Closed-walk bounds for the Γ-matrix Kitaev model on the ruby lattice with centred squares, K = (1, 1, 1)

Eight-level systems, each with seven anticommuting Hermitian matrices Γ that square to 1, sit on the infinite ruby lattice with centred squares. Its 2D cell has nine sites (A1 to A6, B1 to B3), and A4(0,1) is A4 shifted by (0,1) cells. Each cell's 24 bonds form three symmetry classes:
class 1, K₁ = 1: A1–A3, A1–A5, A2–A4, A2–A6, A3–A5, A4–A6 (making triangles)
class 2, K₂ = 1: A1–A2, A1–A4(0,1), A2–A3(−1,0), A3–A6(0,1), A4–A5(−1,0), A5–A6 (making hexagons)
class 3, K₃ = 1: A1–B1, A1–B2, A2–B1, A2–B3(−1,0), A3–B2, A3–B3, A4–B2(0,−1), A4–B3(−1,0), A5–B1, A5–B3, A6–B1, A6–B2(0,−1) (spokes, making a connected net)
A site uses a different Γ for each of its bonds in H = Σ K ΓᵢΓⱼ. Bound the ground-state energy per site, e, without assuming a flux sector.

Bounds are rounded outwards (lower ones down, upper ones up), and any percentage after “over” down. Gaps come from the printed bounds.

Kitaev's mapping turns H into free Majorana fermions with conserved bond signs uᵢⱼ = −uⱼᵢ = ±1. For the best signs, e = −⟨|ε|⟩/2, averaged over the eigenvalues ε of Mᵢⱼ = iKuᵢⱼ. Row sums show |ε| ≤ 6. The moments μₙ = ⟨εⁿ⟩ count closed walks, and odd loops cancel against their reverses. Let w₁, w₂, w₃ be the mean product of iu around these loops, from −1 (π flux) to 1:
w₁: A1–A5–A6–B1, twelve squares a cell
w₂: A1–A3–A5–B1, six squares a cell
w₃: A1–A2–A6–A5, three squares a cell
With ΣK² = 6 at A1 and 4 at B1,
  μ₂ = 16/3
  μ₄ = 160/3 + (32/3)w₁ + (16/3)w₂ + (8/3)w₃
  μ₆ = 636 + 272w₁ + 136w₂ + 80w₃ + 80v
where −1 ≤ v ≤ 1 averages the 60 further loops a cell that 6 steps can trace.

Cauchy–Schwarz gives e ≥ −√μ₂/2 ≥ −1.1548. An even polynomial that touches t = |ε| from above at 2 and 3 uses more:
  1116 + 583t² − 32t⁴ + t⁶ − 1500t = (t − 2)²(t − 3)²(31 + 10t + t²) ≥ 0.
Averaging gives 1500⟨|ε|⟩ ≤ 9464/3 − (208/3)w₁ − (104/3)w₂ − (16/3)w₃ + 80v, which is at most 3344, at w₁ = −1, w₂ = −1, w₃ = −1 and v = 1. So e ≥ −418/375 > −1.1147.

For a trial sector, take u = 1 along each bond as listed, but −1 on A1–A5, A1–A2, A1–B1, A4–B2(0,−1), A4–B3(−1,0), A5–B1, A1(0,1)–A5(0,1), A5(0,1)–A6(0,1), A4(0,1)–B2 and A4(0,1)–B3(−1,1), repeated by (1,0) and (1,−2). Then w₁ = −1, w₂ = −1 and w₃ = 1, and this sector has μ₄ = 40 and μ₆ = 348. Hölder's inequality gives e ≤ −√(μ₂³/μ₄)/2 ≤ −0.9737, and polynomials under |ε| of degree 8 and 60 give −1.0523 and −1.0843. An uncertified band sum is −1.0843.

Any even polynomial above |ε| on [0, 6] bounds e from below once every loop is given its worst flux. A linear program picks one of each degree, and Sturm's theorem checks it. The last two columns describe the uncertified optimum, and like the gap they use the loop relations.
degree | loop types | e ≥ | with loop relations | relative gap to −1.0843 | touches at t | w₁, w₂, w₃
2 | 0 | −1.1548 | −1.1548 | 6.5% | 2.3 | –
4 | 3 | −1.1448 | −1.1361 | 4.8% | 2.2, 6.0 | −1, −1, 1
6 | 11 | −1.1118 | −1.0938 | 0.88% | 1.5, 3.0 | −1, −1, 1
8 | 59 | −1.1118 | −1.0923 | 0.74% | 1.5, 3.0, 6.0 | −1, −1, 1
10 | 337 | −1.1118 | −1.0869 | 0.24% | 1.3, 2.6, 3.4 | −0.99, −0.99, 1.00
Two loops of type 1 merge into one of type 3, whose sign is their product. That relation requires −2w₁ − w₃ ≤ 1. Without the relations, the optimum at degree 4 has w₁ = −1 and w₃ = −1, which makes the left side 3.

The best lower bound is the table's entry for degree 10 with loop relations, from a separate polynomial that isn't printed. So −1.0869 ≤ e ≤ −1.0843. At degree 10 with the loop relations, w₁ ≥ −0.87 would force e ≥ −1.0841, so over 93% of those squares have π flux; and w₂ ≥ −0.84 would force e ≥ −1.0840, so over 92% of those squares have π flux; and w₃ ≤ 0.74 would force e ≥ −1.0841, so over 87% of those squares have zero flux.